Extinction rate of a population with splitting, pair annihilation and death by crowding

Each site of an infinite chain is empty (0) or holds a particle (1). Strings of adjacent sites change as follows:
1 → 0 at rate 1
010 → 101 at rate 0.25
11 → 00 at rate 1
111 → 101 at rate 0.25
Bound the gap α above the empty state: the supremum of the rates at which the mean particle number decays exponentially from every finite start.

Bounds are rounded outwards (lower ones down, upper ones up). Percentages come from the printed bounds.

Let [w] count the occurrences of a pattern w, with * for any site, and let a prime denote the expected rate of change. Empty sites can be eliminated, as in [10] = [1] − [11]. Then
[1]′ = −0.75[1] − 2.5[11]
[11]′ = −3[11] + 0.5[1*1] − 3[111] − 0.25[1*11] − 0.25[11*1] + 0.5[1111]
[1*1]′ = 0.25[1] − 0.5[11] − 2.5[1*1] − 1.25[111] + 0.5[1**1] − [1*11] − [11*1] − [1111] − 0.25[1**11] + 0.25[1*111] − 0.25[11**1] + 0.25[111*1]
[111]′ = −5.25[111] + 0.25[1*11] + 0.25[11*1] − 3[1111] − 0.5[11*11] + 0.5[11111]

Lower bounds. These equations need not close. It is enough to find a combination F, at least a multiple of the particle number, with F′ ≤ −γF in every finite configuration; then α ≥ γ.
- F = [1] has F′ = −0.75[1] − 2.5[11]. On the configurations 1, 11, 101, 111, 1001, 1011, 1101, 1111, −F′/F is 0.75, 2.00, 0.75, 2.42, 0.75, 1.58, 1.58, 2.63. In general −F′ − 0.75F = 2.5[11] ≥ 0, so α ≥ 0.75.
- F = 10[1] − 7[11] − 2[1*1] + 4[111] = 5[1] + [01] + 2[001] + 2[010] has F′ = −8[1] − 3[11] + 1.5[1*1] + 2.5[111] − [1**1] + 4.75[1*11] + 4.75[11*1] − 13.5[1111] + 0.5[1**11] − 0.5[1*111] + 0.5[11**1] − 2[11*11] − 0.5[111*1] + 2[11111]. On the configurations 1, 11, 101, 111, 1001, 1011, 1101, 1111, −F′/F is 0.80, 1.46, 0.81, 1.44, 0.85, 1.04, 1.04, 1.65. In general −F′ − 0.8F = 1.3[11] + 1.7[111] + 3.15[0011] + 0.5[1001] + 3.65[1100] + 5[1111] + 0.5[00011] + 0.5[01001] + 0.1[01010] + 0.9[11011] ≥ 0, so α ≥ 0.8.

Upper bounds. Ending the process once its particles span more than 3 sites only speeds the decay. The shapes 1, 11, 101, 111 then have the generator G = [[−1.25,0,0.25,0], [2,−3,0,0], [2,0,−2.5,0], [2,2,1.25,−5.25]]. The vector f = (22, 21, 28, 28) has −Gf = (20.5, 19, 26, 26) ≤ 0.932f, so α ≤ 0.932. Widths 2, 4, 6, 9, 12 with f optimized give 1.25, 0.843, 0.8220, 0.820073, 0.820019 (the last in 4 s).

An F with F′ ≥ −γF likewise gives α ≤ γ. Linear programs over the patterns up to each length, verified in integers, give:
length | α ≥ | α ≤ | seconds
1 | 0.750 | 3.25 | 0.2
2 | 0.750 | 1.20 | 0.2
3 | 0.804 | 0.938 | 0.2
4 | 0.8101 | 0.852 | 0.2
5 | 0.81956 | 0.8283 | 0.3
6 | 0.819960 | 0.8224 | 0.7
8 | 0.820000 | 0.82022 | 23

So 0.820000 ≤ α ≤ 0.820019, a width of 0.0023% of the upper bound. Counts of single sites reach 91% of the upper bound.